Diffusion coefficient of a lattice gas whose particles have two internal states

Each site of an infinite chain is empty (0) or holds one particle, in state X or Y. Strings of adjacent sites change at these rates:
X0 ⇌ 0X: 2 both ways
XY ⇌ YX: 2 both ways
X ⇌ Y: 1 forward, 1/2 back
XX ⇌ YY: 1 forward, 1/4 back
In equilibrium the sites are independent, and 0, X, Y have probabilities 1/4, 1/4, 1/2. Particles are conserved, so there is no gap: if nothing else is conserved, hydrodynamics predicts that a wave of small wave number k relaxes at the rate Dk². Bound the Green–Kubo coefficient D.

Bounds are rounded outwards (lower ones down, upper ones up). Percentages come from the printed bounds, and the one after “at least” is rounded down.

The density is 3/4, and the particle number's variance per site is χ = 3/16. By the Varadhan–Spohn formula, Dχ is the infimum of ΣPc(d + δG)². The sum is over the forward moves, of probability P, rate c and particle displacement d, and δG is the change in any weighted count G of local patterns. G = 0 gives Dχ ≤ (1/16)(2) = 1/8, so D ≤ 2/3.

Upper bounds. Let N count a pattern, with * for any site. Scaling one count optimally removes b²/A, where b = ΣPc·d·δG and A = ΣPc·δG². For G = N(XY) − N(YX), the flux Pc splits by (d, δG), apart from (0, 0), as (0, −2): 1/64, (0, −1): 39/256, (0, 1): 15/256, (1, 0): 1/32, (1, 1): 1/16, (1, 2): 1/32. The distinct gains from a pattern of up to 3 sites that contains no 0, alone or less its mirror image:
G | b | A | D ≤
N(XY) | 1/16 | 11/32 | 0.6061
N(XXY) | 1/64 | 183/1024 | 0.6594
N(XYY) | 1/32 | 55/256 | 0.6425
N(XY) − N(YX) | 1/8 | 59/128 | 0.4859
N(XXY) − N(YXX) | 1/32 | 287/2048 | 0.6296
N(XYY) − N(YYX) | 1/16 | 135/512 | 0.5877
Together, N(XY) − N(YX) and N(X*Y) − N(Y*X) have A = [[59,−17], [−17,58]]/128 and b = (1/8, 0). The weights −A⁻¹b = (−0.296, −0.0868) remove b·A⁻¹b, and give D ≤ 0.4692.

Lower bounds. Take other reversible rates a, of either sign, on the same moves, such that forward minus backward rates in a window equal h(window less its last site) − h(window less its first). Then ΣPa·δG = 0 for every G, and Cauchy–Schwarz gives Dχ ≥ (ΣPad)²/Σ(Pa²/c).
With each rule padded to 2 sites (an odd extra site goes on the right), take a = 11 for X0→0X, 10 for XY→YX, 2 for XX→YX, 1 for XY→YY, −2 for XX→YY, and otherwise 0. Then h = 11[X], where brackets test a pattern. So Dχ ≥ (11/16)²/(341/32), and D ≥ 22/93.
With each rule padded to 3 sites (an odd extra site goes on the right), take a = 32 for X00→0X0, 32 for X0X→0XX, 32 for X0Y→0XY, 15 for XY0→YX0, 10 for XYX→YXX, 10 for XYY→YXY, 14 for 0XX→0YX, 14 for 0XY→0YY, −6 for XX0→XY0, −2 for XXX→XYX, −2 for XXY→XYY, −10 for YX0→YY0, −1 for YXX→YYX, −1 for YXY→YYY, −8 for XX0→YY0, 2 for XXX→YYX, 2 for XXY→YYY, and otherwise 0. Then h = 32[X*] − 14[XX] − 14[XY] + 7[YX] + 7[YY]. So Dχ ≥ (2)²/(3491/64), and D ≥ 0.3911.

Optimizing over all patterns, or all such rates, within a window:
sites | independent choices of a | D ≥ | D ≤ | seconds
2 | 2 | 0.2365 | 0.4859 | <0.01
3 | 6 | 0.3911 | 0.4691 | 0.01
4 | 19 | 0.4402 | 0.4671 | 0.06
5 | 55 | 0.4591 | 0.4668 | 0.7
6 | 168 | 0.4639 | – | 0.9

So 0.4639 ≤ D ≤ 0.4668, a width of 0.62% of the upper bound. The uncorrelated estimate G = 0 is too high by at least 42%. With the same rates at other densities (a on 5 sites, G on 4):
density | bound from G = 0 | D ≥ | D ≤
1/4 | 0.6667 | 0.5969 | 0.6001
1/2 | 0.6667 | 0.5278 | 0.5337
9/10 | 0.6667 | 0.4181 | 0.4270
27/28 | 0.6667 | 0.4005 | 0.4098